The bottom of a frustrated band on an infinite decorated chain of four sites per cell

The operator cᵢ† puts a particle on site i. H is the sum of h over all shifts of the site numbers by multiples of 4. Enclose the lowest one-particle energy E₀ for
  (a) h = (c₁†c₄ + c₁†c₆ − c₂†c₃ + 2c₂†c₇ − c₃†c₄ − c₃†c₆ − c₄†c₆ + c₄†c₇ + h.c.)
  (b) h = (c₁†c₄ + 2c₁†c₆ − c₂†c₃ − c₂†c₇ + c₃†c₄ + 2c₃†c₆ + c₄†c₆ − c₄†c₇ + h.c.) + 2c₂†c₂ − c₃†c₃
  (c) h = (−c₁†c₄ − c₁†c₆ − c₂†c₃ + 2c₂†c₇ − c₃†c₄ + 2c₃†c₆ − c₄†c₆ − c₄†c₇ + h.c.) − c₁†c₁ + 2c₂†c₂ + 2c₃†c₃ + c₄†c₄
  (d) h = (c₁†c₄ − 2c₁†c₆ − 2c₂†c₃ + c₂†c₇ − 2c₃†c₄ − 2c₃†c₆ + c₄†c₆ + c₄†c₇ + h.c.) + c₁†c₁ − c₃†c₃ − c₄†c₄

Bounds, including intermediate ones, are rounded outwards (lower ones down, upper ones up). Percentages come from the rounded numbers as printed.

(a) For amplitudes that gain a phase z = exp(ik) per cell, H becomes
  [0, z, 0, 1]
  [z⁻¹, 0, −1 + 2z − z⁻¹, −z⁻¹]
  [0, −1 + 2z⁻¹ − z, 0, −1 + z⁻¹]
  [1, −z, −1 + z, 0]
Making every hopping negative can only lower E₀, as replacing ψ by |ψ| shows. The least ratio Hψ/ψ of any positive ψ is then a lower bound (Barta). With all hoppings negative and z = 1, (1, 3, 3, 2) goes to (−5, −15, −16, −10), so E₀ ≥ −16/3 ≥ −5.34.

With the true signs, and x = cos k in [−1, 1], the leading minors of H + 4.1 are
  4.1
  15.81
  32.8x² + 8.2x + 23.821 ≥ 23.3085, least at x = −0.125
  167.28x² + 42.84x + 13.8261 ≥ 11.0832, least at x ≈ −0.128
The last is never negative and the others are positive, so by Sylvester's criterion E₀ ≥ −4.1. But det(H + 4) = 160x² + 40x is −2.4 at x = −0.1, so a level lies below −4.

Hence −4.1 ≤ E₀ ≤ −4, a gap of 2.5% of the upper bound's depth below the spectrum's mean (at 0). Numerically (uncertified) E₀ ≈ −4.0194, so the lower bound has 81% of the slack.

(b) Now H(z) is
  [0, 2z, 0, 1]
  [2z⁻¹, 2, −1 − z + 2z⁻¹, z⁻¹]
  [0, −1 − z⁻¹ + 2z, −1, 1 − z⁻¹]
  [1, z, 1 − z, 0]
With all hoppings negative and z = 1, (4, 7, 9, 6) goes to (−20, −36, −49, −29), so E₀ ≥ −49/9 ≥ −5.45.

With the true signs, the leading minors of H + 3.7 are
  3.7
  17.09
  29.6x² + 7.4x + 9.143 ≥ 8.6805, least at x = −0.125
  94.72x² + 52.76x + 8.6691 ≥ 1.3221, least at x ≈ −0.279
So E₀ ≥ −3.7. But det(H + 3.6) = 89.28x² + 49.84x − 1.3824 is −8.2992 at x = −0.3, so a level lies below −3.6.

Hence −3.7 ≤ E₀ ≤ −3.6, a gap of 2.6% of the upper bound's depth below the spectrum's mean (at 1/4). Numerically E₀ ≈ −3.6871, so the upper bound has 87% of the slack.

(c) Now H(z) is
  [−1, −z, 0, −1]
  [−z⁻¹, 2, −1 + 2z + 2z⁻¹, −z⁻¹]
  [0, −1 + 2z⁻¹ + 2z, 2, −1 − z⁻¹]
  [−1, −z, −1 − z, 1]
With all hoppings negative and z = 1, (3, 6, 6, 4) goes to (−13, −25, −26, −17), so E₀ ≥ −13/3 ≥ −4.34.

With the true signs, the leading minors of H + 3.5 are
  2.5
  12.75
  −40x² + 20x + 67.625 ≥ 7.625, least at x = −1
  −136x² + 77.5x + 217.8125 ≥ 4.3125, least at x = −1
So E₀ ≥ −3.5. But det(H + 3.4) = −125.76x² + 72.96x + 190.9696 is −7.7504 at x = −1, so a level lies below −3.4.

Hence −3.5 ≤ E₀ ≤ −3.4, a gap of 2.3% of the upper bound's depth below the spectrum's mean (at 1). Numerically E₀ ≈ −3.4659, so the upper bound has 66% of the slack.

(d) Now H(z) is
  [1, −2z, 0, 1]
  [−2z⁻¹, 0, −2 + z − 2z⁻¹, z⁻¹]
  [0, −2 + z⁻¹ − 2z, −1, −2 + z⁻¹]
  [1, z, −2 + z, −1]
With all hoppings negative and z = 1, (3, 8, 9, 6) goes to (−19, −57, −67, −44), so E₀ ≥ −67/9 ≥ −7.45.

With the true signs, the leading minors of H + 5.1 are
  6.1
  27.11
  48.8x² − 24.4x + 31.851 ≥ 28.801, least at x = 0.25
  127.28x² + 61x + 10.5191 ≥ 3.2104, least at x ≈ −0.240
So E₀ ≥ −5.1. But det(H + 5) = 120x² + 60x − 9 is −16.2 at x = −0.2, so a level lies below −5.

Hence −5.1 ≤ E₀ ≤ −5, a gap of 2.1% of the upper bound's depth below the spectrum's mean (at −1/4). Numerically E₀ ≈ −5.0845, so the upper bound has 85% of the slack.